Boundary terms in a cluster bound for the Hubbard model on the plaquette ladder at n = 1

Spin-½ electrons move on an infinite one-dimensional lattice with sites A, B, C and D in each cell. Each cell's bonds, with the far end's cell offset in brackets, are of three types:
  α (in plaquettes): A–B, C–D, with t = 1
  β (in plaquettes): A–C, B–D, with t = 1
  γ (between plaquettes): B–A(1), D–C(1), with t = 0.5
Each site has three bonds.

  H = −Σ_bonds t T_ij + Σ_sites (U/2) q_i²,

with T_ij = Σ_σ (c†_iσ c_jσ + h.c.) and q_i = n_i − 1. Here U = 6. There is n = 1 electron per site, and e is the ground-state energy per site.

Take the cluster A0 B0 C0 D0 A1 C1, with sites numbered 1 to 6 in that order. Sites are named by position, so B1 is site B of cell 1. Which equalities between the means of equivalent operators raise its lower bound on e most, starting from equal weights?

Bounds are rounded outwards (lower ones down, upper ones up), and a tiny safety margin can shift even round values. Gaps and percentages come from the printed numbers.

Averaging a ground state over the lattice's symmetries keeps its energy and gives equivalent terms equal means. All sites are equivalent. So if a cluster operator h has the same total coefficient, for each type of term, as one cell of H, then 4e = ⟨h⟩, which is at least the lowest level λ of h over all sectors of particle number and Sᶻ. Particle–hole symmetry makes a chemical potential unnecessary. A cluster's means refer to the lowest state of h, or to a mixture if there are several. The cluster has the bonds α 12 34, β 13 24 56, γ 25 46. Equal weights give
  h = −(T_12 + T_34) − (2/3)(T_13 + T_24 + T_56) − 0.5(T_25 + T_46) + 2(q_1² + q_2² + q_3² + q_4² + q_5² + q_6²),
and e ≥ −0.5823. The largest sector has 400 states. Some of the means that should agree are (uncertified)
  q_1² 0.147, q_2² 0.156, q_5² 0.103;
  T_13 0.287, T_24 0.224, T_56 1.062.

Upper bounds come from trial states. Uncorrelated sites, filled at random so as to minimize just the on-site terms, have energy 0. A Hartree–Fock state (local spins up to 0.45, hardly any net spin) gives e ≤ −0.3511. Matrix-product states of bond dimension 16, 40 and 100 give e ≤ −0.4261, −0.4306 and −0.4307. A gap is the distance from a lower bound to −0.4307, relative to the energy 0.4307 gained over the uncorrelated sites.

If operators F and G are equivalent in the lattice, a multiple of F − G may be added to h, and the best one forces ⟨F⟩ = ⟨G⟩. Below, operators are averaged over the permutations generated by (1 3)(2 4)(5 6). We write S_i for the spin at i, Y_ij = Σ_σ (c†_iσ c_jσ + h.c.)(n_i,−σ − n_j,−σ)² and S_ij = ½ c†_i σ c_j + h.c. (σ being the Pauli matrices). For the five types of operator whose means disagree most, among simple ones on up to three orbitals, imposing just the most violated relation gives
  T_56 − T_24, with mean 0.838: e ≥ −0.5481;
  Y_56 − Y_24, with mean 0.811: e ≥ −0.5459;
  S_2·S_4 − S_5·S_6, with mean 0.501: e ≥ −0.5343;
  q_2² T_56 − q_5² T_24, with mean 0.141: e ≥ −0.5519;
  S_2·S_45 − S_5·S_26, with mean 0.085: e ≥ −0.5785.
Each step below makes such trials and keeps the best, reoptimizing all coefficients. An arrow is a translation, and ~ another symmetry.
step | F | G | their sites | ⟨F⟩, ⟨G⟩ before | both after | lower bound | its rise as a share of the starting gap
1 | S_2·S_4 | S_5·S_6 | B0 D0 ~ A1 C1 | −0.121, −0.622 | −0.255 | −0.5343 | 32%
2 | q_2² T_56 | q_5² T_24 | B0 A1 C1 ~ A1 B0 D0 | 0.095, 0.018 | 0.049 | −0.5204 | 9.2%
3 | q_2² | q_5² | B0 ~ A1 | 0.141, 0.073 | 0.121 | −0.5131 | 4.8%
4 | T_56 | T_24 | A1 C1 ~ B0 D0 | 0.899, 0.404 | 0.647 | −0.4663 | 31%
5 | S_5·S_26 | S_2·S_45 | A1 B0 C1 ~ B0 D0 A1 | −0.001, −0.077 | −0.039 | −0.4642 | 1.4%
6 | T_24 | T_13 | B0 D0 ~ A0 C0 | 0.639, 0.601 | 0.627 | −0.4641 | 0.1%
7 | q_2² T_34 | q_1² T_34 | B0 C0 D0 ~ A0 C0 D0 | 0.078, 0.057 | 0.070 | −0.4625 | 1.1%
8 | q_2² T_13 | q_1² T_24 | B0 A0 C0 ~ A0 B0 D0 | 0.053, 0.035 | 0.043 | −0.4613 | 0.8%
9 | S_1·S_23 | S_2·S_14 | A0 B0 C0 ~ B0 A0 D0 | −0.002, −0.029 | −0.019 | −0.4604 | 0.6%
10 | q_2² S_4·S_5 | q_5² S_2·S_6 | B0 D0 A1 ~ A1 B0 C1 | 0.007, −0.003 | 0.007 | −0.4594 | 0.7%
11 | q_2² S_1·S_4 | q_1² S_2·S_3 | B0 A0 D0 ~ A0 B0 C0 | 0.004, −0.001 | 0.002 | −0.4578 | 1.1%
12 | Y_13 | Y_56 | A0 C0 → A1 C1 | 0.587, 0.540 | 0.586 | −0.4573 | 0.3%
13 | Y_13 | Y_24 | A0 C0 ~ B0 D0 | 0.586, 0.576 | 0.581 | −0.4568 | 0.3%
14 | q_5² S_2·S_4 | q_2² S_5·S_6 | A1 B0 D0 ~ B0 A1 C1 | −0.026, −0.030 | −0.029 | −0.4566 | 0.1%
15 | q_5² S_4·S_6 | q_2² S_4·S_6 | A1 D0 C1 ~ B0 D0 C1 | −0.028, −0.031 | −0.029 | −0.4565 | 0.1%

At step 2 the largest mismatch, 0.289 between T_56 and T_24, would have gained 0.0055, against 0.0139 for the one kept. Steps 1, 2, 5, 7, 8, 9, 10, 11, 12, 13, 14 and 15 bring in operators that h did not contain. Rounded to three decimals, the final certificate adds to h
  0.019(S_2·S_4 − S_5·S_6) − 0.003(q_2² T_56 − q_5² T_24) + 3.657(q_2² − q_5²) + 0.686(T_56 − T_24) + 0.192(S_5·S_26 − S_2·S_45) + 0.493(T_24 − T_13) + 0.341(q_2² T_34 − q_1² T_34) + 0.445(q_2² T_13 − q_1² T_24) − 0.075(S_1·S_23 − S_2·S_14) + 0.37(q_2² S_4·S_5 − q_5² S_2·S_6) + 4.415(q_2² S_1·S_4 − q_1² S_2·S_3) + 0.027(Y_13 − Y_56) + 0.44(Y_13 − Y_24) + 0.522(q_5² S_2·S_4 − q_2² S_5·S_6) + 0.409(q_5² S_4·S_6 − q_2² S_4·S_6).
With 0, 1, 2, … electrons the lowest levels are about 12.00, 6.47, 1.55, −0.87, −1.70, −1.826, −1.826, −1.826, −1.70, −0.87, 1.55, 6.47, 12.00. The proved minimum gives e ≥ −1.8257/4 ≥ −0.4565.

Optimizing the weights of H's terms imposes 4 relations and gives −0.4654. Whole families, with P_ij = c†_i↑ c†_i↓ c_j↓ c_j↑ + h.c., X_ij = Σ_σ (c†_iσ c_jσ + h.c.)(n_i,−σ − ½) and R_kij = c†_k↑ c†_k↓ (c_i↓ c_j↑ + c_j↓ c_i↑) + h.c., add to that:
family | more relations | lower bound | share of that gap closed
+ q_k² S_i·S_j | 6 | −0.4594 | 17%
+ S_k·S_ij | 2 | −0.4620 | 10%
+ S_i·S_j | 2 | −0.4636 | 5.2%
+ R_kij | 2 | −0.4639 | 4.3%
+ Y_ij | 2 | −0.4641 | 3.7%
+ q_k² T_ij | 4 | −0.4645 | 2.6%
+ q_k T_ij | 2 | −0.4646 | 2.3%
+ q_i² q_j² | 2 | −0.4646 | 2.3%
+ P_ij | 2 | −0.4650 | 1.2%
+ q_i q_j | 2 | −0.4650 | 1.2%
+ X_ij | 2 | −0.4652 | 0.6%
+ the families on up to two orbitals together | 12 | −0.4611 | 12%
+ the families on up to three orbitals together | 28 | −0.4557 | 28%
The first eight families' largest mismatches at the optimized weights are q_5² S_2·S_4 −0.013 against q_2² S_5·S_6 −0.040; S_5·S_26 −0.009 against S_2·S_45 −0.081; S_2·S_4 −0.304 against S_5·S_6 −0.415; R_123 0.098 against R_214 0.089; Y_56 0.586 against Y_24 0.546; q_2² T_34 0.078 against q_1² T_34 0.066; q_2 T_14 −0.089 against q_1 T_23 −0.098; q_5² q_6² 0.068 against q_2² q_4² 0.045.
The last row took 0.8 s from a warm start, and the 15 chosen relations reach 99.4% of its gain over their starting point.

The gap 0.0250 of the best bound splits among the terms of H by the difference of their uncertified means:
term | coefficient per site | mean in the bound | in the best trial state | part of the gap
q_i² | 3 | 0.1249 | 0.1020 | −0.069
T_ij on α bonds | −0.5 | 0.7423 | 0.7088 | 0.017
T_ij on β bonds | −0.5 | 0.6448 | 0.6618 | −0.009
T_ij on γ bonds | −0.25 | 0.5475 | 0.2052 | 0.086

Result: −0.4557 ≤ e ≤ −0.4307, a gap of 5.8%. The lower bound comes from adding the families on up to three orbitals together, by a separate certificate that is not shown. The best mean-field energy found, −0.3511, is too high by 0.0796 to 0.1046.